Three electrons on a ring with a lattice of two wells

Three electrons (ħ = m = 1) move in the continuum on a ring of circumference 6, with −3 ≤ x ≤ 3, in the potential v(x) = −cos(πx/1.5). They have the softened Coulomb repulsion w(r) = 2/√(r² + 1) along the chord r = (6/π)|sin(πΔx/6)|. E is the lowest doublet without flux. What does a flux Φ of half a quantum do?

Bounds, including those on w and one-electron levels, are rounded outwards (lower ones down, upper ones up). Gaps come from the printed numbers.

The lowest one-electron levels are:
Φ | orbital | free wavenumber | energy to first order in v | certified at least
0 | 1 | 0 | 0 + 0 | −0.211
0 | 2, 3 | ±(1/3)π | 0.548 + 0 ± 0.500 | −0.003, 0.984
0 | 4, 5 | ±(2/3)π | 2.193 + 0 ± 0 | 2.155, 2.365
½ | 1, 2 | ±(1/6)π | 0.137 + 0 ± 0 | −0.124, −0.124
½ | 3, 4 | ±(1/2)π | 1.234 + 0 ± 0 | 1.371, 1.371
Dropping w gives E ≥ −2 × 0.211 − 0.003 = −0.425, and w ≥ w(6/π) ≥ 0.927 for each of three pairs raises that to 2.356.

A preliminary trial state gives E ≤ 3.24. Bazley's inequality w ≥ P[P(w + c)⁻¹P]⁻¹P − c holds for any projection P and shift c > 0. If P keeps the orbital products with energy under the cutoff 3.24 + 3c, all others stay at or above 3.24, and a finite matrix gives the bound. Projected singly, the pairs in the orbitals (1,1,2), even or odd under exchange, would trade means for harmonic means:
pair | number | ⟨w⟩ | 1/⟨1/(w + 0.02)⟩ − 0.02
(1,1) even | 1 | 1.334 | 1.233
(1,2) odd | 1.5 | 1.345 − 0.340 ≈ 1.005 | 0.994
(1,2) even | 0.5 | 1.345 + 0.340 ≈ 1.685 | 1.632
First order is about −0.425 + 1.334 + 1.5 × 1.005 + 0.5 × 1.685 ≈ 3.259. The cutoff 3.3 keeps 22 doublets and gives 3.224. The best trial state's main configurations in the first eight orbitals have these uncertified weights.
orbitals | energy | in that matrix's lowest state | in the best trial state
(1,1,2) | −2 × 0.211 − 0.003 = −0.425 | 0.9914 | 0.9900
(1,2,5) | −0.211 − 0.003 + 2.365 = 2.151 | 0.0033 | 0.0038
(2,3,3) | −0.003 + 2 × 0.984 = 1.965 | 0.0033 | 0.0036
(1,3,4) | −0.211 + 0.984 + 2.155 = 2.928 | 0.0020 | 0.0021
all others | – | under 0.0005 | 0.0005

Rayleigh–Ritz gives upper bounds, and gaps are relative to w's effect, 3.66.
c | cutoff | states | lower | upper | gap | time
0.02 | 3.3 | 22 | 3.224 | 3.235 | 0.30% | 30 ms
1 | 6.24 | 54 | 3.2305 | 3.2325 | 0.055% | 30 ms
3 | 12.24 | 148 | 3.23173 | 3.23185 | 0.0033% | 40 ms
7 | 24.24 | 404 | 3.2318101 | 3.2318129 | 7.7×10⁻⁵% | 0.10 s
At the fixed cutoff 12.24, c = 0.15 gives 3.231546, c = 1.5 gives 3.231684, c = 3 gives 3.231737 and c = 3.3 gives only the omitted states' 12.24 − 3 × 3.3 = 2.34. Altogether 3.2318101 ≤ E ≤ 3.2318129.

The same method encloses the other states.
state | bound without w | main orbitals and weight | lower | upper | minus E
lowest quartet at Φ = 0 | 0.770 | (1,2,3), over 99% | 4.1571528 | 4.1571571 | [0.9253399, 0.9253470]
lowest doublet at Φ = ½ | −0.372 | degenerate | 3.2919976 | 3.2920004 | [0.0601847, 0.0601903]
lowest quartet at Φ = ½ | 1.123 | degenerate | 4.5186722 | 4.5186770 | [1.2868593, 1.2868669]
The flux raises the ground state by between 0.0601847 and 0.0601903. The ground state is a doublet at both fluxes.

Other repulsions give:
w | ground state at Φ = 0 | at Φ = ½ | shift
0.2/√(r² + 1) | doublet [−0.05530, −0.05529] | doublet [−0.00021, −0.00020] | [0.05508, 0.05510]
0.5/√(r² + 1) | doublet [0.49577, 0.49578] | doublet [0.55228, 0.55230] | [0.05650, 0.05653]
1/√(r² + 1) | doublet [1.41132, 1.41133] | doublet [1.46963, 1.46964] | [0.05830, 0.05832]
3/√(r² + 1) | doublet [5.03837, 5.03838] | doublet [5.09839, 5.09840] | [0.06001, 0.06003]